The bottom of a frustrated band on an infinite decorated chain of three sites per cell

The operator cᵢ† puts a particle on site i. H is the sum of h over all shifts of the site numbers by multiples of 3. Enclose the lowest one-particle energy E₀ for
  (a) h = (−c₁†c₂ − 2c₁†c₃ + c₁†c₄ − 2c₁†c₅ − 2c₂†c₄ − 2c₂†c₆ + h.c.) + c₁†c₁ − c₂†c₂ + c₃†c₃
  (b) h = (c₁†c₂ + c₁†c₃ + c₁†c₄ + c₁†c₅ − c₂†c₄ + c₂†c₆ + h.c.) − c₁†c₁ + c₂†c₂ + c₃†c₃
  (c) h = (c₁†c₂ + c₁†c₃ + c₁†c₄ − c₁†c₅ + c₂†c₄ − c₂†c₆ + h.c.) + 2c₁†c₁
  (d) h = (−c₁†c₂ − c₁†c₃ + c₁†c₄ − c₁†c₅ + c₂†c₄ − c₂†c₆ + h.c.) + 2c₂†c₂ − c₃†c₃

Bounds, including intermediate ones, are rounded outwards (lower ones down, upper ones up). Percentages come from the rounded numbers as printed.

(a) For amplitudes that gain a phase z = exp(ik) per cell, H becomes
  [1 + z + z⁻¹, −1 − 2z − 2z⁻¹, −2]
  [−1 − 2z⁻¹ − 2z, −1, −2z]
  [−2, −2z⁻¹, 1]
Making every hopping negative can only lower E₀, as replacing ψ by |ψ| shows. The least ratio Hψ/ψ of any positive ψ is then a lower bound (Barta). With all hoppings negative and z = 1, (2, 2, 1) goes to (−14, −14, −7), so E₀ ≥ −7.

With the true signs, and x = cos k in [−1, 1], the leading minors of H + 5.6 are
  2x + 6.6 ≥ 4.6, least at x = −1
  −16x² + 1.2x + 29.36 ≥ 12.16, least at x = −1
  −137.6x² − 8.08x + 148.976 ≥ 3.296, least at x = 1
The last is never negative and the others are positive, so by Sylvester's criterion E₀ ≥ −5.6. But det(H + 5.5) = −136x² − 9.5x + 139.625 is −5.875 at x = 1, so a level lies below −5.5.

Hence −5.6 ≤ E₀ ≤ −5.5, a gap of 1.7% of the upper bound's depth below the spectrum's mean (at 1/3). Numerically (uncertified) E₀ ≈ −5.5646, so the upper bound has 65% of the slack.

(b) Now H(z) is
  [−1 + z + z⁻¹, 1 + z − z⁻¹, 1]
  [1 + z⁻¹ − z, 1, z]
  [1, z⁻¹, 1]
With all hoppings negative and z = 1, (7, 4, 2) goes to (−35, −19, −9), so E₀ ≥ −5.

With the true signs, the leading minors of H + 3.6 are
  2x + 2.6 ≥ 0.6, least at x = −1
  4x² + 9.2x + 6.96 ≥ 1.76, least at x = −1
  22.4x² + 42.32x + 20.816 ≥ 0.8273, least at x ≈ −0.945
So E₀ ≥ −3.6. But det(H + 3.5) = 22x² + 40.5x + 17.125 is −1.505 at x = −0.9, so a level lies below −3.5.

Hence −3.6 ≤ E₀ ≤ −3.5, a gap of 2.6% of the upper bound's depth below the spectrum's mean (at 1/3). Numerically E₀ ≈ −3.5655, so the upper bound has 66% of the slack.

(c) Now H(z) is
  [2 + z + z⁻¹, 1 − z + z⁻¹, 1]
  [1 − z⁻¹ + z, 0, −z]
  [1, −z⁻¹, 0]
With all hoppings negative and z = 1, (7, 7, 4) goes to (−25, −25, −14), so E₀ ≥ −25/7 ≥ −3.58.

With the true signs, the leading minors of H + 2.4 are
  2x + 4.4 ≥ 2.4, least at x = −1
  4x² + 4.8x + 5.56 ≥ 4.12, least at x = −0.6
  13.6x² + 7.52x + 2.544 ≥ 1.5044, least at x ≈ −0.276
So E₀ ≥ −2.4. But det(H + 2.3) = 13.2x² + 6.58x + 0.647 is −0.141 at x = −0.2, so a level lies below −2.3.

Hence −2.4 ≤ E₀ ≤ −2.3, a gap of 3.4% of the upper bound's depth below the spectrum's mean (at 2/3). Numerically E₀ ≈ −2.3107, so the lower bound has 89% of the slack.

(d) Now H(z) is
  [z + z⁻¹, −1 − z + z⁻¹, −1]
  [−1 − z⁻¹ + z, 2, −z]
  [−1, −z⁻¹, −1]
With all hoppings negative and z = 1, (7, 4, 4) goes to (−30, −17, −15), so E₀ ≥ −30/7 ≥ −4.29.

With the true signs, the leading minors of H + 2.7 are
  2x + 2.7 ≥ 0.7, least at x = −1
  4x² + 9.4x + 7.69 ≥ 2.29, least at x = −1
  2.8x² + 11.98x + 9.673 ≥ 0.493, least at x = −1
So E₀ ≥ −2.7. But det(H + 2.6) = 2.4x² + 10.72x + 7.936 is −0.384 at x = −1, so a level lies below −2.6.

Hence −2.7 ≤ E₀ ≤ −2.6, a gap of 3.4% of the upper bound's depth below the spectrum's mean (at 1/3). Numerically E₀ ≈ −2.6458, so the lower bound has 54% of the slack.